Free energy of a mixed-spin Heisenberg cluster on a bipyramid over an 8-gon

Quantum spins a, j of size 3/2 and b, c, d, e, f, g, h, i of size 1/2 have H = ΣJ S·S′ = a·b + a·c + a·d + a·e + a·f + a·g + a·h + a·i + b·c + b·i + b·j + c·d + c·j + d·e + d·j + e·f + e·j + f·g + f·j + g·h + g·j + h·i + h·j + i·j. With ħ and Boltzmann's constant 1, bound F = −T ln Z at T = 2.

Bounds are rounded outwards (lower ones down, upper ones up), and the gaps between them come from the printed numbers.

There are 4² × 2⁸ = 4096 states. With X = S(S + 1) = 15/4 and 3/4, the means mₙ of Hⁿ over them are m₁ = 0, m₂ = ΣJ²XX′/3 = (16×(3/4)×(15/4) + 8×(3/4)²)/3 = 33/2 and, with 16 triangles, m₃ = (2/3)ΣΠ(JX) − ΣJ³XX′/6 = (2/3)(16×135/64) − (99/2)/6 = 57/4. Exact integer traces give the next ones as 14853/16, 38685/16, 5596473/64, 52874619/128.

Adding angular momenta, b·(a + j) ≥ −2, c·(a + b + j) ≥ −9/4, d·(a + c + e + j) ≥ −5/2, e·(a + j) ≥ −2, f·(a + e + j) ≥ −9/4, g·(a + f + h + j) ≥ −5/2, h·(a + j) ≥ −2 and i·(a + b + h + j) ≥ −5/2, so H ≥ −18. Parallel spins give the ceiling 14.

Z/4096 is the mean over the spectrum of φ(x) = exp(−(1/2)x), whose derivatives alternate in sign. A Gauss, Radau or Lobatto rule replaces the spectrum by a few weighted nodes with the same first K moments. It fixes none, one or both of those two ends as nodes, and the others are the roots of an orthogonal polynomial. By Hermite's remainder it overestimates Z if it has a node at −18, and otherwise underestimates it.
K = 2: Radau gives (11/227) φ(−18) + (216/227) φ(11/12) ≈ 392.7 + 0.6, so F ≥ −28.585.
   Radau gives (392/425) φ(−33/28) + (33/425) φ(14) ≈ 1.663 + 7×10⁻⁵, so F ≤ −17.652.
K = 3: Lobatto gives 0.020756 φ(−18) + 0.92992 φ(−107/314) + 0.049321 φ(14) ≈ 168.2 + 1.1 + 4×10⁻⁵, so F ≥ −26.899.
   Gauss, from the roots of 22x² − 19x − 363, gives 0.5529 φ(−3.653) + 0.4471 φ(4.517) ≈ 3.435 + 0.047, so F ≤ −19.130.
K = 4: Radau, from the roots of 18952x² − 57568x − 274941, gives 0.0054721 φ(−18) + 0.6694 φ(−2.582) + 0.3251 φ(5.619) ≈ 44.341 + 2.434 + 0.020, so F ≥ −24.328.
   Radau, from the roots of 29464x² + 70688x − 372855, gives 0.36726 φ(−4.9537) + 0.6150 φ(2.555) + 0.01773 φ(14) ≈ 4.372 + 0.171 + 2×10⁻⁵, so F ≤ −19.662.
K = 5: Lobatto, from the roots of x² + 0.4638x − 13.31, gives 0.0023463 φ(−18) + 0.48034 φ(−3.888) + 0.50422 φ(3.424) + 0.013091 φ(14) ≈ 19.012 + 3.356 + 0.091 + 1×10⁻⁵, so F ≥ −22.859.
   Gauss, from the roots of x³ − 2.1452x² − 54.409x + 21.145, gives 0.1890 φ(−6.593) + 0.6938 φ(0.3839) + 0.1172 φ(8.355) ≈ 5.106 + 0.573 + 0.002, so F ≤ −20.109.
K = 6: Radau, from the roots of x³ − 5.0555x² − 45.569x + 63.365, gives 0.0008805 φ(−18) + 0.2809 φ(−5.447) + 0.6378 φ(1.259) + 0.08041 φ(9.244) ≈ 7.135 + 4.279 + 0.340 + 0.001, so F ≥ −21.565.
   Radau, from the roots of x³ + 3.12023x² − 41.7763x − 45.4862, gives 0.10763 φ(−7.7523) + 0.63928 φ(−1.035) + 0.24566 φ(5.667) + 0.0074297 φ(14) ≈ 5.192 + 1.073 + 0.014 + 7×10⁻⁶, so F ≤ −20.309.

Twenty traces took 22 s. Gaps are relative to −T ln 4096 − F, which is 3.85 at the last row's midpoint, and some odd K are skipped.
K | F ≥ | F ≤ | gap
6 | −21.565 | −20.309 | 33%
7 | −20.904 | −20.410 | 13%
8 | −20.642 | −20.461 | 4.7%
9 | −20.527 | −20.477 | 1.3%
10 | −20.502 | −20.485 | 0.44%
12 | −20.4884 | −20.4873 | 0.029%
14 | −20.487499 | −20.487453 | 0.0012%
16 | −20.4874611 | −20.4874596 | 3.9×10⁻⁵%
For the lower bound at K = 6, the bond-by-bond floor −26 gives −24.359, and the floor −13.01 from a certified diagonalization gives −20.797.

The susceptibility has χT = tr M²e^(−H/T)/Z, with M = ΣSᶻ. The same rules bound that trace, on the spectrum weighted by M², and it is divided by the opposite bound on Z. The mean of M² over all states is ΣX/3 = 9/2, that of M²H is (2/9)ΣJXX′ = 11, and higher powers of H give 437/4, 5815/8, 262401/32, 2503117/32. With K = 12:
T | F ≥ | F ≤ | χT ≥ | χT ≤
8 | −67.545 | −67.544 | 3.360 | 3.361
4 | −35.246 | −35.245 | 2.565 | 2.566
2 | −20.489 | −20.487 | 1.557 | 1.560
1 | −15.40 | −15.04 | 0.55 | 1.45
1/2 | −16.27 | −13.32 | 0.001 | no useful bound